Local energies for the spin-1/2 XXZ model on a tree of six sites

The bonds ⟨ij⟩ are 1–2, 2–3, 3–4, 4–5, 4–6. H = Σ J [SᵢˣSⱼˣ + SᵢʸSⱼʸ + Δ SᵢᶻSⱼᶻ], in the sector whose total Sᶻ is N below its maximum. Enclose the lowest eigenvalue E₀ for
  (a) N = 3; J = 4; Δ = 2
  (b) N = 3; J = 4; Δ = 1

Bounds are rounded outwards (lower ones down, upper ones up). Percentages come from the rounded numbers as printed.

(a) Turn sites 2 and 4 by π about z, which reverses the sign of the transverse terms (Marshall). No off-diagonal element is positive, so by Perron–Frobenius some ground state is nonnegative and has every symmetry. Up to the site permutation (5 6), and flipping all spins, the amplitudes (with their weights) are ψ₁ on ↓↓↓↑↑↑ (2), ψ₂ on ↓↓↑↓↑↑ (2), ψ₃ on ↓↓↑↑↓↑ (4), ψ₄ on ↓↑↓↓↑↑ (2), ψ₅ on ↓↑↓↑↓↑ (4), ψ₆ on ↓↑↑↓↓↑ (4), ψ₇ on ↓↑↑↑↓↓ (2). The weight w counts the configurations that share an amplitude. H is symmetric for the squared norm Σ wψ², and ⟨H⟩ = Σ wψ(Hψ)/Σ wψ². On the amplitudes, H acts as
  (Hψ)₁ = 6ψ₁ − 2ψ₂
  (Hψ)₂ = −2ψ₁ − 6ψ₂ − 4ψ₃ − 2ψ₄
  (Hψ)₃ = −2ψ₂ + 2ψ₃ − 2ψ₅
  (Hψ)₄ = −2ψ₂ − 6ψ₄ − 4ψ₅ − 2ψ₇
  (Hψ)₅ = −2ψ₃ − 2ψ₄ − 6ψ₅ − 4ψ₆
  (Hψ)₆ = −4ψ₅ − 2ψ₆ − 2ψ₇
  (Hψ)₇ = −2ψ₄ − 4ψ₆ − 2ψ₇
The row sums are 4, −14, −2, −14, −14, −8, −8, so E₀ ≥ −14 (Gershgorin).

For any positive ψ, the lowest level is a weighted average of the entry-by-entry ratios Hψ/ψ, as the overlap of ψ with that nonnegative ground state shows. So the least ratio is a lower bound (Barta), while ⟨H⟩ is an upper bound. ψ = (1, 4, 2, 6, 5, 3, 3) gives Hψ = (−2, −46, −14, −70, −58, −32, −30), with ratios of about −2, −11.5, −7, −11.67, −11.6, −10.67, −10. The least gives E₀ ≥ −35/3 ≥ −11.6667, and ⟨H⟩ = (−4 − 368 − 112 − 840 − 1160 − 384 − 180)/(2 + 32 + 16 + 72 + 100 + 36 + 18) = −254/23 ≤ −11.0434.

ψ = (1, 8, 3, 14, 11, 6, 6) gives Hψ = (−10, −90, −32, −156, −124, −68, −64), with ratios of about −10, −11.25, −10.67, −11.14, −11.27, −11.33, −10.67. The least gives E₀ ≥ −34/3 ≥ −11.3334, and ⟨H⟩ = (−20 − 1440 − 384 − 4368 − 5456 − 1632 − 768)/(2 + 128 + 36 + 392 + 484 + 144 + 72) = −7034/629 ≤ −11.1828.

ψ = (5, 38, 14, 66, 53, 29, 27) gives Hψ = (−46, −426, −154, −738, −594, −324, −302), with ratios of about −9.2, −11.21, −11, −11.18, −11.21, −11.17, −11.19. The least gives E₀ ≥ −213/19 ≥ −11.2106, and ⟨H⟩ = (−460 − 32376 − 8624 − 97416 − 125928 − 37584 − 16308)/(50 + 2888 + 784 + 8712 + 11236 + 3364 + 1458) ≤ −11.1854.

Hence −11.2106 ≤ E₀ ≤ −11.1854, a gap of 0.49% of the trial energy's depth below the best unsymmetrized configuration (at −6). Numerically (uncertified) E₀ ≈ −11.1860, so the lower bound has 98% of the slack.

(b) Now
  (Hψ)₁ = 3ψ₁ − 2ψ₂
  (Hψ)₂ = −2ψ₁ − 3ψ₂ − 4ψ₃ − 2ψ₄
  (Hψ)₃ = −2ψ₂ + ψ₃ − 2ψ₅
  (Hψ)₄ = −2ψ₂ − 3ψ₄ − 4ψ₅ − 2ψ₇
  (Hψ)₅ = −2ψ₃ − 2ψ₄ − 3ψ₅ − 4ψ₆
  (Hψ)₆ = −4ψ₅ − ψ₆ − 2ψ₇
  (Hψ)₇ = −2ψ₄ − 4ψ₆ − ψ₇
The row sums are 1, −11, −3, −11, −11, −7, −7, so E₀ ≥ −11.

ψ = (1, 4, 2, 6, 5, 4, 4) gives Hψ = (−5, −34, −16, −54, −47, −32, −32), with ratios −5, −8.5, −8, −9, −9.4, −8, −8. The least gives E₀ ≥ −47/5 = −9.4, and ⟨H⟩ = (−10 − 272 − 128 − 648 − 940 − 512 − 256)/(2 + 32 + 16 + 72 + 100 + 64 + 32) = −461/53 ≤ −8.6981.

ψ = (3, 12, 6, 19, 16, 11, 11) gives Hψ = (−15, −104, −50, −167, −142, −97, −93), with ratios of about −5, −8.67, −8.33, −8.79, −8.875, −8.82, −8.45. The least gives E₀ ≥ −71/8 = −8.875, and ⟨H⟩ = (−90 − 2496 − 1200 − 6346 − 9088 − 4268 − 2046)/(18 + 288 + 144 + 722 + 1024 + 484 + 242) ≤ −8.7385.

ψ = (8, 46, 23, 77, 66, 45, 43) gives Hψ = (−68, −400, −201, −673, −578, −395, −377), with ratios of about −8.5, −8.70, −8.74, −8.74, −8.76, −8.78, −8.77. The least gives E₀ ≥ −79/9 ≥ −8.7778, and ⟨H⟩ = (−1088 − 36800 − 18492 − 103642 − 152592 − 71100 − 32422)/(128 + 4232 + 2116 + 11858 + 17424 + 8100 + 3698) ≤ −8.7504.

Hence −8.7778 ≤ E₀ ≤ −8.7504, a gap of 0.48% of the trial energy's depth below the best unsymmetrized configuration (at −3). Numerically E₀ ≈ −8.7506, so the lower bound has over 99% of the slack.